Lehmann's bounds on two ¹Σ⁺ levels of two electrons on charges 3/2, 1/2 and 1/2 (line, R = 3 bohr)

Two electrons move in the continuum around fixed point charges: X(1), X(2) and X(3) lie on a line in that order, with spacing R, where R = 3. In atomic units Ĥ = h₁ + h₂ + 1/r₁₂, with h = −∇²/2 − (3/2)/r_X(1) − (1/2)/r_X(2) − (1/2)/r_X(3). Energies omit the Coulomb energy among the centres, (1/4)/3 + (3/4)/3 + (3/4)/6 ≈ 0.458. The point group is C∞v, of whose rotations about the z axis only multiples of 45° are used to sort the states. In the sector ¹Σ⁺ (totally symmetric), the levels are E₀ ≤ E₁ ≤ …, with each multiplet counted once. Enclose the lowest few together.

Energy bounds are rounded outwards (lower ones and ρ down, upper ones up), and certified gaps are rounded up. The height above E₀ and its percentage come from the printed bounds.

The states of h below −0.163 are counted by the eigenvalues above 1 of its Birman–Schwinger kernel. Expanding that in 1518 Sturmians, with a bound on the rest, shows that eigenvalue number 28 is at most 0.976, so there are only 27: 9×σ + 5×π + 3×δ + φ. Gaussian orbitals |i⟩ approximate those, and 2×π + 4×σ more allow for correlation. Bounds on their residuals prove h ≥ Σ eᵢ|i⟩⟨i| − 0.163(1 − P), where P projects on all 35. These are the main ones used below, with their radius about the centre of charge, their mean inverse distance from each kind of centre (which shows where they sit) and their e:

orbital | √⟨r²⟩ | ⟨1/r_X(1)⟩ | ⟨1/r_X(2)⟩ | ⟨1/r_X(3)⟩ | e
1σ | 2.08 | 1.49 | 0.34 | 0.17 | −1.3783
2σ | 2.58 | 0.38 | 0.69 | 0.34 | −0.6976
3σ | 4.39 | 0.29 | 0.33 | 0.49 | −0.4636
4σ | 4.6 | 0.39 | 0.22 | 0.20 | −0.4418
5σ | 5.6 | 0.23 | 0.30 | 0.19 | −0.3205
6σ | 6.4 | 0.22 | 0.23 | 0.26 | −0.2379
7σ | 8.5 | 0.19 | 0.15 | 0.12 | −0.2316

Without repulsion a configuration has its bare energy, the sum of its e. A state with an electron outside P is only known to lie above −1.3783 − 0.163 = −1.5413, a ceiling on every bound from these orbitals. Bazley's projection restores part of the repulsion: by Cauchy–Schwarz, 1/r₁₂ is at least the operator that is (Q r₁₂ Q)⁻¹ on a set Q of configurations and 0 elsewhere, so that replacement lowers every level.

Alone in Q, a configuration is lifted by 1/⟨r₁₂⟩, which is less than its true ⟨1/r₁₂⟩, while the others stay at their bare energies. The lowest few are:

sector | configuration | bare | ⟨r₁₂⟩ | bare + 1/⟨r₁₂⟩ | ⟨1/r₁₂⟩
¹Σ⁺ | (1σ)² | −1.3783 − 1.3783 = −2.7566 | 1.469 | −2.08 | 0.932
¹Σ⁺ | 1σ 2σ | −1.3783 − 0.6976 = −2.0759 | 3.494 | −1.79 | 0.380
¹Σ⁺ | 1σ 3σ | −1.3783 − 0.4636 = −1.8419 | 4.961 | −1.64 | 0.296
¹Σ⁺ | 1σ 4σ | −1.3783 − 0.4418 = −1.8201 | 3.973 | −1.57 | 0.362
¹Σ⁺ | 1σ 5σ | −1.3783 − 0.3205 = −1.6988 | 5.519 | −1.52 | 0.229
¹Σ⁺ | 1σ 6σ | −1.3783 − 0.2379 = −1.6162 | 6.808 | −1.47 | 0.223
¹Σ⁺ | 1σ 7σ | −1.3783 − 0.2316 = −1.6099 | 7.531 | −1.48 | 0.182

That projection supplies a ρ ≤ Eₙ. Take the lowest n Ritz functions ψ of K correlated Gaussians, with upper bounds λ and residuals r = (Ĥ − λ)ψ. If their matrix of (Ĥ − x)(Ĥ − ρ) has k negative eigenvalues, then at least k levels lie between x and ρ, so Eₙ₋ₖ > x. That is Lehmann's bound. Even with half its kinetic energy, h is certified to stay above −2.8. So with T the electrons' kinetic energy and any s > 0, Ĥ + c ≥ (T + s)/2 for c = 5.6 + s/2. Dividing the product by Ĥ + c gives a weighted bound, in which (ρ + c)μ takes the place of ‖r‖² when x is near λ, for a certified μ ≥ 2⟨r|(T + s)⁻¹|r⟩. For comparison, "one by one" estimates the gap from applying that to single functions from the top down, each taking as its ρ the better of the result for the level above and Bazley's bound on it.

¹Σ⁺ has 13·14/2 (σ⊗σ) + 7·8/2 (π⊗π) + 3·4/2 (δ⊗δ) + 1·2/2 (φ⊗φ) = 126 configurations. With Q made from the lowest orbitals:

orbitals | size of Q | E₀ ≥ | E₁ ≥ | E₂ ≥
1 | 1 | −2.0759 | −2.0758 | −1.8419
2 | 3 | −2.0752 | −1.8419 | −1.8201
4 | 4 | −2.0733 | −1.8419 | −1.8201
5 | 7 | −2.0724 | −1.8201 | −1.7810
8 | 13 | −2.0637 | −1.7813 | −1.6988
13 | 22 | −2.0628 | −1.7804 | −1.6162
18 | 47 | −2.0597 | −1.7798 | −1.5987
27 | 67 | −2.0593 | −1.7796 | −1.5987
31 | 94 | −2.0499 | −1.7771 | −1.5946
35 | 126 | −2.0226 | −1.7729 | −1.5912

Take n = 2, ρ = −1.592, s = 2 and c = 6.6. In brackets is each Ritz value's gap to its weighted lower bound, with both rounded outwards:

K | λ₀ | λ₁ | seconds
8 | −1.964 (0.659) | −1.739 (0.627) | 0.4
16 | −1.980 (0.113) | −1.758 (0.305) | 0.8
32 | −1.983 (0.024) | −1.7636 (0.0669) | 1.8
64 | −1.9841 (0.0028) | −1.7647 (0.0082) | 4.3
128 | −1.98419 (0.00022) | −1.76483 (0.00077) | 14
256 | −1.984202 (0.000026) | −1.764844 (0.000074) | 49

At K = 256, the certified gaps compare with the estimates from the matrix's diagonal alone:

level | ‖r‖²/(ρ − λ) | unweighted gap | μ(ρ + c)/(ρ − λ) | weighted gap | one by one
E₀ | 0.0276/0.392202 ≈ 0.070 | 0.071 | 1.93×10⁻⁶·5.008/0.392202 ≈ 2.5×10⁻⁵ | 0.000026 | 4.3×10⁻⁵
E₁ | 0.0283/0.172844 ≈ 0.16 | 0.17 | 2.51×10⁻⁶·5.008/0.172844 ≈ 7.3×10⁻⁵ | 0.000074 | 7.3×10⁻⁵

level | leading configurations (uncertified) | best enclosure | height above E₀
E₀ | (1σ)² 80%, 1σ 2σ 12% | [−1.984228, −1.984202] | —
E₁ | 1σ 2σ 61%, 1σ 3σ 23% | [−1.764918, −1.764844] | [0.219284, 0.219384] (±0.023%)